Error bounds on the occupation of 1b₁ in BH₂⁻

BH₂⁻ lies in the yz plane, with z pointing from B along the bisector of its two equal bonds. It has B–H = 1.28 Å and ∠HBH = 97°. Ĥ is the Coulomb Hamiltonian of 6 electrons (2 more are frozen) in 6 orbitals: 2a₁² 1b₂² 3a₁² of Hartree–Fock (RHF) in aug-cc-pVDZ, and the 3 virtual combinations closest to the STO-3G space. Its rounded integrals define a finite-basis problem, not the continuum one. Energies are in mEh, with totals counted from E(RHF) = −25.713 Eh. The Fock levels are 2a₁ −421, 1b₂ −205 (61% on H), 3a₁ −32, 1b₁ 450 (100% on B), 2b₂ 786 (61% on B) and 4a₁ 887 (58% on B). Percentages are uncertified weights of orbitals on sets of like atoms and, below, of vectors in excitations i → a of the RHF determinant (only the largest are listed).

ψ is the lowest of 56 ¹A₁ states (in C₂v), and A is the occupation of 1b₁, the number of electrons in that orbital. Operators are projected on these states. Enclose ⟨A⟩ in ψ from the means E, a and standard deviations σ, Δ of Ĥ, A in trial states φ: configuration interaction truncated by excitation rank. A sharp floor under the second level may be used. Bounds are rounded outwards. Widths are taken from the printed bounds; other table entries, intermediate steps and diagnostics use unrounded values.

As an exception, ratios quoted in the text come from the printed numbers. Bounds on sin θ are rounded up, and the worst-case cos θ down.

The one-electron matrix of A has the rounded eigenvalues 0 (×5), 1. Filling the unrounded ones from either end with 3 pairs gives A₋ = 0 ≤ A ≤ A₊ = 2. The determinant is an eigenstate of A, with Δ = 0, and its σ² = 216² is 24% 2a₁ 1b₂ → 2b₂ 4a₁, 17% 1b₂² → 2b₂² and 15% 2a₁² → 4a₁². The second ¹A₁ level (94% 3a₁² → 1b₁²), rounded down, is β = 364. A verified Cholesky factorization of Ĥ − β plus a rank-one term proves that only ψ lies below it (this step needs the whole matrix, and is not timed below).

Write ψ = φ cos θ + χ sin θ, with χ ⊥ φ. Any admixture of levels above β adds to the spread of φ's energy, so (Temple, Eckart) tan θ ≤ σ/(β − E), which for CISD is 44.29/(364 + 34.8): at worst, sin θ = 0.1104 and cos θ = 0.9938. If B ⪰ 0 has mean b in φ, Cauchy–Schwarz gives ⟨B⟩ ≥ ⟨ψ|B|φ⟩²/b ≥ (b cos θ − Δ sin θ)²/b for a positive bracket (Weinhold). Here a = 0.022 and Δ = 0.2108. For B = A the bracket is 0.022×0.9938 − 0.2108×0.1104 = −0.001, which adds nothing to A₋. For B = 2 − A the bracket is 1.978×0.9938 − 0.2108×0.1104 = 1.942, so ⟨A⟩ ≤ 2 − 1.942²/1.978 ≈ 0.10.

The same steps for each trial state, with the milliseconds taken to find it, give:
φ | dimension | ms | E | σ | a | Δ | sin θ ≤ | lower | upper
RHF | 1 | <0.1 | 0.0 | 216 | 0.000 | 0 | 0.511 | A₋ | 0.53
CISD | 20 | 0.1 | −34.8 | 44.3 | 0.022 | 0.211 | 0.111 | A₋ | 0.093
CISDT | 36 | 0.1 | −35.1 | 38.7 | 0.023 | 0.214 | 0.0966 | A₋ | 0.083
CISDTQ | 52 | 0.1 | −35.7 | 5.26 | 0.025 | 0.224 | 0.0132 | 0.019 | 0.032
CISDTQ5 | 55 | 0.1 | −35.7 | 2.96 | 0.0254 | 0.224 | 0.00740 | 0.0222 | 0.0289

The width at CISDTQ5 is 26% of 0.0255, the distance from RHF's 0 to the uncertified true 0.0255.

Diagonalization (uncertified) gives E₀ = −35.69 and ⟨A⟩ = 0.02546, and locates the slack. For some of the trial states, the table compares the bound on sin θ that an exact E₀ would allow with the true value, and then shows what the error χ is made of and how much it changes ⟨A⟩:
φ | E − E₀ | Eckart's √((E − E₀)/(β − E₀)) | true sin θ | χ | cosine of χ and (A − a)φ | linear term, sin 2θ ⟨χ, Aφ⟩ | ⟨A⟩ − a
CISD | 0.85 | 0.047 | 0.021 | 64% quadruples | 0.27 | 0.0023 | 0.0030
CISDT | 0.63 | 0.040 | 0.017 | 90% quadruples | 0.23 | 0.0017 | 0.0022
CISDTQ | 0.0079 | 0.0045 | 0.0015 | 69% 5-fold excitations | 0.065 | 4.5×10⁻⁵ | 4.9×10⁻⁵
CISDTQ5 | 0.0024 | 0.0025 | 0.00082 | 98% 6-fold excitations | 0.033 | 1.2×10⁻⁵ | 1.4×10⁻⁵

At CISDT, the bound on sin θ is 5.7 times the truth: it allows for an error only 400 above E₀, while the root-mean-square excitation is 2220. For CISDT, (A − a)φ is 98% doubles and χ mainly quadruples, and taking the two as parallel overstates the linear term 4.3-fold.

With CISDTQ5's sin θ ≤ 0.00740, other observables are bounded too:
observable | range | RHF | a | Δ | lower | upper
kinetic energy, ½Σp² over the 6 active electrons (in Eh) | [3.64, 9.77] | 3.811 | 3.877 | 0.557 | 3.869 | 3.886
quadrupole moment Θ_xx, ½Σq(3x² − r²) over all charges q, about the centre of nuclear charge (in ea₀²) | [−6.8, 10.7] | 5.41 | 5.282 | 2.42 | 5.245 | 5.319

Varying B–H, with new orbitals, CISDTQ5 gives:
B–H | β − E | σ | sin θ ≤ | range | a | Δ | lower | upper
1.10 Å | 404 | 2.22 | 0.00549 | [0, 2] | 0.0207 | 0.202 | 0.0185 | 0.0230
1.28 Å | 400 | 2.96 | 0.00740 | [0, 2] | 0.0254 | 0.224 | 0.0222 | 0.0289
1.50 Å | 393 | 3.89 | 0.00990 | [0, 2] | 0.033 | 0.256 | 0.028 | 0.039
1.70 Å | 348 | 4.44 | 0.0128 | [0, 2] | 0.041 | 0.284 | 0.034 | 0.049
2.00 Å | 265 | 4.28 | 0.0162 | [0, 2] | 0.050 | 0.311 | 0.040 | 0.061